Ground state of 4 logarithmic charges on the half-line x > −1 beside 2 fixed charges

4 classical unit charges move on the half-line x > −1, with the pair energy −ln|x − x′|. Each also has the energy U(x) = x − ln|x + 1| − (1/2) ln|x|, from a uniform field, a charge 1 fixed at −1 and a charge 1/2 fixed at 0. Find the lowest energy E₀, and how many charges lie on each side of 0.

Bounds, including the cost of any other n, are rounded outwards (lower ones down, upper ones up). Gaps come from the printed bounds.

With the order fixed, and the number n of charges left of 0, every term is convex, so the energy lies above its tangent plane and a stationary point is that sector's minimum. Following Stieltjes, let y = Π(x − x_i). The force on x_i from the other mobile charges is y″/(2y′), and must equal U′ = 1 − 1/(x + 1) − (1/2)/x. So (x² + x)y″ + (−2x² + x + 1)y′ vanishes at all 4 zeros of y, and is a multiple of y. The leading power fixes the factor as −8x + λ, with λ still free.

Moving −8xy to the left leaves a tridiagonal eigenvalue problem for λ:
1 ↦ 8x
x ↦ 6x² + x + 1
x² ↦ 4x³ + 4x² + 4x
x³ ↦ 2x⁴ + 9x³ + 9x²
x⁴ ↦ 16x⁴ + 16x³
The leading minors of λ minus this matrix, by the three-term recursion, are
λ
λ² − λ − 8
λ³ − 5λ² − 28λ + 32
λ⁴ − 14λ³ − 19λ² + 320λ
λ⁵ − 30λ⁴ + 173λ³ + 784λ² − 4224λ − 1024

The last has 5 real roots. Each gives a y with a different n, as isolating its zeros in interval arithmetic shows, so every sector is covered. Σx and E use the unrounded zeros.
λ | Σx | zeros | n | E, at least
−4.782 | 10.391 | 0.285, 1.3, 3.02, 5.786 | 0 | −0.7194
−0.233 | 8.116 | −0.656, 0.845, 2.577, 5.35 | 1 | −2.015896
4.235 | 5.883 | −0.764, −0.276, 2.053, 4.87 | 2 | −1.1755
10.949 | 2.525 | −0.837, −0.497, −0.125, 3.984 | 3 | 2.2619
19.831 | −1.915 | −0.884, −0.636, −0.325, −0.071 | 4 | 9.1801
Each sector attains its E, so −2.015896 ≤ E₀ ≤ −2.015895, with n = 1. Any other n costs at least 0.84 more. For n = 1, y ≈ x⁴ − 8.116x³ + 14.73x² + 1.780x − 7.642.

Cluster bounds, for comparison. Averaging over all subsets of m charges, E is 12/(m(m − 1)) times the mean energy of a subset in the weaker field tU, with t = (m − 1)/3. The same equation gives a subset's minimum. The last column is the gap per pair, relative to the unit coupling.
m | t | best positions | minimum | factor | lower bound | gap
2 | 1/3 | −0.6, 3.895 | −0.77008 | 6 | −4.621 | 43%
3 | 2/3 | −0.638, 1.48, 4.817 | −1.48629 | 2 | −2.973 | 16%